Concavity in a coupling for atoms coupled to cavities on two triangles that share a side

The bonds ⟨ij⟩ are 1–2, 1–3, 2–3, 2–4, 3–4. N bosonic excitations hop by −Σ t(bᵢ†bⱼ + bⱼ†bᵢ). On sites 1 and 4 a two-level atom holds at most one, at energy δ, and elsewhere a cavity holds any number, at energy 0. Bound the lowest eigenvalue E(δ) over the whole range given, and at its midpoint the ground-state mean O of dH/dδ, which is the number of excited atoms.
  (a) N = 5; t = 3 on 2–3 and 1 elsewhere; −1 ≤ δ ≤ 1
  (b) N = 5; t = 1; −9 ≤ δ ≤ −3
  (c) N = 5; t = 1; −1 ≤ δ ≤ 1

Bounds are rounded outwards (lower ones down, upper ones up). Percentages come from the rounded numbers as printed.

(a) Use the symmetric wavefunction ψ of the N positions, labelled by the sites' occupations. A hop from a site with n bosons then carries a factor n. No off-diagonal element is positive, so by Perron–Frobenius some ground state is nonnegative and has every symmetry. Up to the site permutations (1 4) and (2 3), the amplitudes (with their weights) are ψ₁ on 1400 (20), ψ₂ on 1310 (80), ψ₃ on 1301 (40), ψ₄ on 1220 (60), ψ₅ on 1211 (120), ψ₆ on 0500 (2), ψ₇ on 0410 (10), ψ₈ on 0320 (20). The weight w counts the configurations that share an amplitude, times N!/Π nᵢ!. H is symmetric for the squared norm Σ wψ², and ⟨H⟩ = Σ wψ(Hψ)/Σ wψ². On the amplitudes, H acts as
  (Hψ)₁ = δψ₁ − 12ψ₂ − 4ψ₃ − ψ₆ − ψ₇
  (Hψ)₂ = −3ψ₁ + δψ₂ − ψ₃ − 9ψ₄ − 3ψ₅ − ψ₇ − ψ₈
  (Hψ)₃ = −2ψ₁ − 2ψ₂ + 2δψ₃ − 9ψ₅
  (Hψ)₄ = −12ψ₂ + δψ₄ − 4ψ₅ − 2ψ₈
  (Hψ)₅ = −2ψ₂ − 3ψ₃ − 2ψ₄ + (−6 + 2δ)ψ₅
  (Hψ)₆ = −10ψ₁ − 15ψ₇
  (Hψ)₇ = −2ψ₁ − 8ψ₂ − 3ψ₆ − 12ψ₈
  (Hψ)₈ = −4ψ₂ − 6ψ₄ − 6ψ₇ − 9ψ₈

For any positive ψ, the lowest level is a weighted average of the entry-by-entry ratios Hψ/ψ, as the overlap of ψ with that nonnegative ground state shows. So the least ratio is a lower bound (Barta). Barta's bound at the two ends:
  at δ = −1, ψ = (23, 23, 11, 23, 11, 52, 52, 52) gives Hψ = (−447, −447, −213, −447, −213, −1010, −1010, −1010) and E ≥ −447/23 ≥ −19.44
  at δ = 1, ψ = (19, 19, 7, 19, 7, 56, 56, 56) gives Hψ = (−349, −349, −125, −349, −125, −1030, −1030, −1030) and E ≥ −515/28 ≥ −18.40
A minimum of linear functions is concave, so in between E lies above the chord through these bounds: E ≥ −18.92 + 0.52δ.

The trial state (5, 5, 2, 5, 2, 13, 13, 13) gives
  E ≤ [−9400 − 37600 − 3040 − 28200 − 9120 − 6370 − 31850 − 63700 + (500 + 2000 + 320 + 1500 + 960)δ]/(500 + 2000 + 160 + 1500 + 480 + 338 + 1690 + 3380) = (−189280 + 5280δ)/10048,
so −18.920 ≤ E(0) ≤ −18.83. The midpoint's ground state is a trial state at both ends, so E(midpoint ± s) ≤ E(midpoint) ± sO. Thus (−18.4 + 18.83) ≤ O ≤ (−18.83 + 19.44), or 0.430 ≤ O ≤ 0.610. Numerically (uncertified) E(0) ≈ −18.838 and O ≈ 0.527, so the range is 34% of |O|.

(b) Now
  (Hψ)₁ = δψ₁ − 4ψ₂ − 4ψ₃ − ψ₆ − ψ₇
  (Hψ)₂ = −ψ₁ + δψ₂ − ψ₃ − 3ψ₄ − 3ψ₅ − ψ₇ − ψ₈
  (Hψ)₃ = −2ψ₁ − 2ψ₂ + 2δψ₃ − 3ψ₅
  (Hψ)₄ = −4ψ₂ + δψ₄ − 4ψ₅ − 2ψ₈
  (Hψ)₅ = −2ψ₂ − ψ₃ − 2ψ₄ + (−2 + 2δ)ψ₅
  (Hψ)₆ = −10ψ₁ − 5ψ₇
  (Hψ)₇ = −2ψ₁ − 8ψ₂ − ψ₆ − 4ψ₈
  (Hψ)₈ = −4ψ₂ − 6ψ₄ − 2ψ₇ − 3ψ₈

Barta's bound at the two ends:
  at δ = −9, ψ = (23, 23, 50, 23, 50, 13, 13, 13) gives Hψ = (−525, −525, −1142, −525, −1142, −295, −295, −295) and E ≥ −22.84
  at δ = −3, ψ = (37, 37, 35, 37, 35, 45, 45, 45) gives Hψ = (−489, −489, −463, −489, −463, −595, −595, −595) and E ≥ −463/35 ≥ −13.23
The chord gives E ≥ −8.431 + 1.601δ, with its left end kept and its slope rounded down.

The trial state (10, 10, 15, 10, 15, 8, 8, 8) gives
  E ≤ [−23200 − 92800 − 51000 − 69600 − 153000 − 2240 − 11200 − 22400 + (2000 + 8000 + 18000 + 6000 + 54000)δ]/(2000 + 8000 + 9000 + 6000 + 27000 + 128 + 640 + 1280) = (−425440 + 88000δ)/54048,
so −18.037 ≤ E(−6) ≤ −17.64. The ends then give (−13.23 + 17.64)/3 ≤ O ≤ (−17.64 + 22.84)/3, or 1.470 ≤ O ≤ 1.734. Numerically E(−6) ≈ −17.641 and O ≈ 1.634, so the range is 16% of |O|.

(c) Now
  (Hψ)₁ = δψ₁ − 4ψ₂ − 4ψ₃ − ψ₆ − ψ₇
  (Hψ)₂ = −ψ₁ + δψ₂ − ψ₃ − 3ψ₄ − 3ψ₅ − ψ₇ − ψ₈
  (Hψ)₃ = −2ψ₁ − 2ψ₂ + 2δψ₃ − 3ψ₅
  (Hψ)₄ = −4ψ₂ + δψ₄ − 4ψ₅ − 2ψ₈
  (Hψ)₅ = −2ψ₂ − ψ₃ − 2ψ₄ + (−2 + 2δ)ψ₅
  (Hψ)₆ = −10ψ₁ − 5ψ₇
  (Hψ)₇ = −2ψ₁ − 8ψ₂ − ψ₆ − 4ψ₈
  (Hψ)₈ = −4ψ₂ − 6ψ₄ − 2ψ₇ − 3ψ₈

Barta's bound at the two ends:
  at δ = −1, ψ = (3, 3, 2, 3, 2, 5, 5, 5) gives Hψ = (−33, −33, −22, −33, −22, −55, −55, −55) and E ≥ −11
  at δ = 1, ψ = (23, 23, 11, 23, 11, 52, 52, 52) gives Hψ = (−217, −217, −103, −217, −103, −490, −490, −490) and E ≥ −217/23 ≥ −9.44
The chord gives E ≥ −10.22 + 0.78δ.

The trial state (7, 7, 4, 7, 4, 14, 14, 14) gives
  E ≤ [−10080 − 40320 − 6400 − 30240 − 19200 − 3920 − 19600 − 39200 + (980 + 3920 + 1280 + 2940 + 3840)δ]/(980 + 3920 + 640 + 2940 + 1920 + 392 + 1960 + 3920) = (−168960 + 12960δ)/16672,
so −10.220 ≤ E(0) ≤ −10.13. The ends then give (−9.44 + 10.13) ≤ O ≤ (−10.13 + 11), or 0.690 ≤ O ≤ 0.870. Numerically E(0) ≈ −10.136 and O ≈ 0.786, so the range is 23% of |O|.